Closed-walk bounds for the Γ-matrix Kitaev model on the pendant-spin hyperoctagon lattice, K = (1, 1)

Spins 3/2, each with five anticommuting Hermitian matrices Γ that square to 1, sit on the infinite hyperoctagon lattice with one extra site hanging from every site. Its 3D cell has eight sites (A1 to A4, B1 to B4), and A3(0,1,0) is A3 shifted by (0,1,0) cells. Each cell's ten bonds form two symmetry classes:
class 1, K₁ = 1: A1–A2, A1–A3(0,1,0), A1–A4(−1,0,−1), A2–A3, A2–A4(−1,0,0), A3–A4 (making a connected net)
class 2, K₂ = 1: A1–B1, A2–B3, A3–B2, A4–B4 (to the pendant sites, making dimers)
A site uses a different Γ for each of its bonds in H = Σ K ΓᵢΓⱼ. Bound the ground-state energy per site, e, without assuming a flux sector.

Bounds are rounded outwards (lower ones down, upper ones up). Gaps come from the printed bounds.

Kitaev's mapping turns H into free Majorana fermions with conserved bond signs uᵢⱼ = −uⱼᵢ = ±1. For the best signs, e = −⟨|ε|⟩/2, averaged over the eigenvalues ε of Mᵢⱼ = iKuᵢⱼ. Row sums show |ε| ≤ 4. The moments μₙ = ⟨εⁿ⟩ count closed walks, and odd loops cancel against their reverses. Let w₁, w₂ be the mean product of iu around these loops, from −1 (π flux) to 1:
w₁: A1–A2–A3–A4–A2(1,0,0)–A1(1,0,0)–A4(0,0,−1)–A3(0,0,−1)–A2(0,0,−1)–A4(−1,0,−1), six decagons a cell
w₂: A1–A3(0,1,0)–A4(0,1,0)–A1(1,1,1)–A2(1,1,1)–A3(1,1,1)–A1(1,0,1)–A4–A2(1,0,0)–A1(1,0,0)–A4(0,0,−1)–A3(0,0,−1)–A2(0,0,−1)–A4(−1,0,−1), six 14-site loops a cell
With ΣK² = 4 at A1 and 1 at B1,
  μ₂ = 5/2
  μ₄ = 29/2
  μ₆ = 103
  μ₈ = 1589/2
  μ₁₀ = 12845/2 + 15w₁
  μ₁₂ = 53545 + 540w₁
  μ₁₄ = 912749/2 + 11655w₁ + 21w₂

Cauchy–Schwarz gives e ≥ −√μ₂/2 ≥ −0.7906. An even polynomial that touches t = |ε| from above at 1 and 3 uses more:
  171 + 235t² − 23t⁴ + t⁶ − 384t = (t − 1)²(t − 3)²(19 + 8t + t²) ≥ 0.
Averaging gives 384⟨|ε|⟩ ≤ 528 for any flux. So e ≥ −11/16 = −0.6875.

For a trial sector, take u = 1 along each bond as listed, but −1 on A2–A3, repeated in every cell. Then w₁ = 1 and w₂ = 1, and this sector has μ₄ = 29/2 and μ₆ = 103. Hölder's inequality gives e ≤ −√(μ₂³/μ₄)/2 ≤ −0.5190, and polynomials under |ε| of degree 8, 12, 16, 20 and 32 give −0.5857, −0.6107, −0.6270, −0.6380 and −0.6474. An uncertified band sum is −0.6514.

Any even polynomial above |ε| on [0, 4] bounds e from below once every loop is given its worst flux. A linear program picks one of each degree, and Sturm's theorem checks it. The last two columns describe the uncertified optimum, and like the gap they use the loop relations.
degree | loop types | e ≥ | with loop relations | relative gap to −0.6474 | touches at t | w₁, w₂
2 | 0 | −0.7906 | −0.7906 | 22% | 1.6 | –
4 | 0 | −0.7441 | −0.7441 | 15% | 1.4, 4.0 | –
6 | 0 | −0.6818 | −0.6818 | 5.3% | 0.9, 2.7 | –
8 | 0 | −0.6756 | −0.6756 | 4.4% | 0.8, 2.6, 4.0 | –
10 | 1 | −0.6635 | −0.6635 | 2.5% | 0.7, 2.1, 2.9 | 1
12 | 1 | −0.6611 | −0.6611 | 2.1% | 0.6, 2.0, 2.9, 4.0 | 1
14 | 2 | −0.6561 | −0.6561 | 1.3% | 0.6, 1.6, 2.5, 3.0 | 0.08, 1
16 | 5 | −0.6555 | −0.6554 | 1.2% | 0.6, 1.6, 2.5, 3.0, 4.0 | 0.08, 0.33
18 | 13 | −0.6541 | −0.6539 | 1.0% | 0.5, 1.4, 2.2, 2.8, 3.1 | 0.33, 0.33
20 | 22 | −0.6537 | −0.6536 | 0.96% | 0.5, 1.4, 2.2, 2.7, 3.1, 4.0 | 0.65, 0.65
Two loops of type 1 merge into one of type 2, whose sign is their product. That relation requires 2w₁ − w₂ ≤ 1. Without the relations, the optimum at degree 20 has w₁ = 0.48 and w₂ = −1, which makes the left side 1.96.

The best lower bound is the table's entry for degree 20 with loop relations, from a separate polynomial that isn't printed. So −0.6536 ≤ e ≤ −0.6474. The 0.0062 between the bounds is too wide for this energy argument to fix the sign of w₁ or w₂.